The ground state's angular momentum in a quantum ring in a non-uniform field

The Hamiltonian H = (−i∇ − A)² acts on the continuum ring 1/2 < r < 1, with ψ = 0 at r = 1/2 and ψ = 0 at r = 1. The field is B = 4 − 16r², in the hole too, so A_φ = 2r − 4r³. Which angular factor e^(imφ) has the lowest level E, and what is E?

Bounds are rounded outwards (lower ones down, upper ones up). Gaps come from the printed numbers.

The enclosed flux is Φ = 2r² − 4r⁴ quanta, and sector m has the potential (m − Φ)²/r². Since −2 ≤ Φ ≤ 0.25, any m < −2 or m > 1 has a higher potential everywhere than the nearer of those two, and can't be lowest. Put r = 1/2 + ½x and call the radial function f(x). For f > 0 obeying the boundary conditions, a sector's lowest level lies within the range of Hf/f (Barta). When its numerator and denominator are expanded in x^j(1 − x)^(n − j), with n the larger degree, Hf/f is a weighted mean of the ratios of their coefficients. Numerical solutions suggest separating the sectors at 40.

m = 0: Hf = [−(16 + 16x)f″ − 16f′ + (1 − x − 7x² − x³ + 15x⁴ + 17x⁵ + 7x⁶ + x⁷)f]/(4 + 4x).
  f = x(1 − x)(46 + 23x − 36x² − 13x³ + 12x⁴), f′ = 46 − 46x − 177x² + 92x³ + 125x⁴ − 72x⁵,
  Hf/f = (7182 + 11193x − 3053x² − 7096x³ + 944x⁴ + 1242x⁵ + 102x⁶ − 612x⁷ − 270x⁸ + 77x⁹ + 71x¹⁰ + 12x¹¹)/(184 + 276x − 52x² − 196x³ − 4x⁴ + 48x⁵).
The ratios are 7182/184 ≈ 39.03, 90195/2300 ≈ 39.22, 503887/12828 ≈ 39.28, 1654142/42116 ≈ 39.28, 3547488/90396 ≈ 39.24, 5221324/133132 ≈ 39.22, 5384044/137236 ≈ 39.23, 3890760/98988 ≈ 39.31, 1930544/48956 ≈ 39.43, 625168/15816 ≈ 39.53, 118224/3008 ≈ 39.30, 9792/256 ≈ 38.25, all below 40.

m = −2: Hf = [−(16 + 32x + 16x²)f″ − (16 + 16x)f′ + (81 − 72x² − 72x³ − 2x⁴ + 32x⁵ + 24x⁶ + 8x⁷ + x⁸)f]/(4 + 8x + 4x²).
  f = x(1 − x)(26 + 13x − 19x²), f′ = 26 − 26x − 96x² + 76x³,
  Hf/f = (6010 + 9821x + 1453x² − 2808x³ + 380x⁴ + 2174x⁵ + 1078x⁶ − 88x⁷ − 326x⁸ − 139x⁹ − 19x¹⁰)/(104 + 260x + 132x² − 100x³ − 76x⁴).
The ratios are 6010/104 ≈ 57.79, 69921/1300 ≈ 53.79, 360292/7152 ≈ 50.38, 1083572/22796 ≈ 47.53, 2108472/46600 ≈ 45.25, 2778820/63804 ≈ 43.55, 2520624/59200 ≈ 42.58, 1562816/36692 ≈ 42.59, 639040/14496 ≈ 44.08, 156864/3280 ≈ 47.82, 17536/320 ≈ 54.80, all above 40.

m = −1: Hf = [−(16 + 32x + 16x²)f″ − (16 + 16x)f′ + (25 − 40x² − 40x³ + 6x⁴ + 32x⁵ + 24x⁶ + 8x⁷ + x⁸)f]/(4 + 8x + 4x²).
  f = x(1 − x)(22 + 11x − 14x² − 9x³ + 6x⁴), f′ = 22 − 22x − 75x² + 20x³ + 75x⁴ − 36x⁵,
  Hf/f = (3654 + 9123x + 4178x² − 5337x³ − 3054x⁴ + 1690x⁵ + 916x⁶ − 302x⁷ − 478x⁸ − 125x⁹ + 58x¹⁰ + 39x¹¹ + 6x¹²)/(88 + 220x + 120x² − 104x³ − 104x⁴ + 12x⁵ + 24x⁶).
The ratios are 3654/88 ≈ 41.52, 52971/1276 ≈ 41.51, 345695/8348 ≈ 41.41, 1342088/32556 ≈ 41.22, 3450948/84220 ≈ 40.98, 6191044/152132 ≈ 40.70, 7947428/196612 ≈ 40.42, 7358848/183044 ≈ 40.20, 4881360/121756 ≈ 40.09, 2263616/56400 ≈ 40.14, 696320/17264 ≈ 40.33, 127200/3136 ≈ 40.56, 10368/256 ≈ 40.50, all above 40.

m = 1: Hf = [−(16 + 32x + 16x²)f″ − (16 + 16x)f′ + (9 + 24x² + 24x³ + 22x⁴ + 32x⁵ + 24x⁶ + 8x⁷ + x⁸)f]/(4 + 8x + 4x²).
  f = x(1 − x)(6 + 3x − 6x² + x⁴), f′ = 6 − 6x − 27x² + 24x³ + 5x⁴ − 6x⁵,
  Hf/f = (1110 + 2283x + 634x² − 1016x³ − 507x⁴ + 114x⁵ + 132x⁶ − 48x⁷ − 92x⁸ − 13x⁹ + 18x¹⁰ + 8x¹¹ + x¹²)/(24 + 60x + 24x² − 36x³ − 20x⁴ + 8x⁵ + 4x⁶).
The ratios are 1110/24 ≈ 46.25, 15603/348 ≈ 44.84, 99007/2268 ≈ 43.65, 375089/8784 ≈ 42.70, 945024/22516 ≈ 41.97, 1668072/40240 ≈ 41.45, 2114916/51412 ≈ 41.14, 1940364/47312 ≈ 41.01, 1278112/31124 ≈ 41.07, 589008/14276 ≈ 41.26, 179904/4336 ≈ 41.49, 32560/784 ≈ 41.53, 2624/64 ≈ 41.00, all above 40.

So the ground state has m = 0. Polynomials fitted to flatten Hf/f about the numerical energies, checked exactly, for it and for m = −1, which lies about 1.29 higher:
degree | E ≥ | E ≤ | m = −1 level ≥ | ≤ | E's gap/splitting | seconds
4 | 36 | 59 | 39 | 56 | 18 | 0.006
6 | 39.03 | 39.52 | 40.37 | 40.77 | 0.38 | 0.01
8 | 39.267 | 39.288 | 40.541 | 40.585 | 0.016 | 0.02
11 | 39.277798 | 39.277885 | 40.56352 | 40.56373 | 6.7e-5 | 0.03
15 | 39.277841873 | 39.277841897 | 40.563624817 | 40.563624892 | 1.9e-8 | 0.06

The candidate sectors' lowest levels are about 45.482 (m = −2), 40.564 (m = −1), 39.278 (m = 0) and 41.695 (m = 1). The commutator bound H ≥ −B gives only 0.

The lowest sector as B is scaled:
factor | m | lower | upper
0.3 | 0 | 39.0371 | 39.0372
0.55 | 0 | 39.0935 | 39.0936
0.85 | 0 | 39.2046 | 39.2047
1 | 0 | 39.2778 | 39.2779
1.1 | 0 | 39.3331 | 39.3332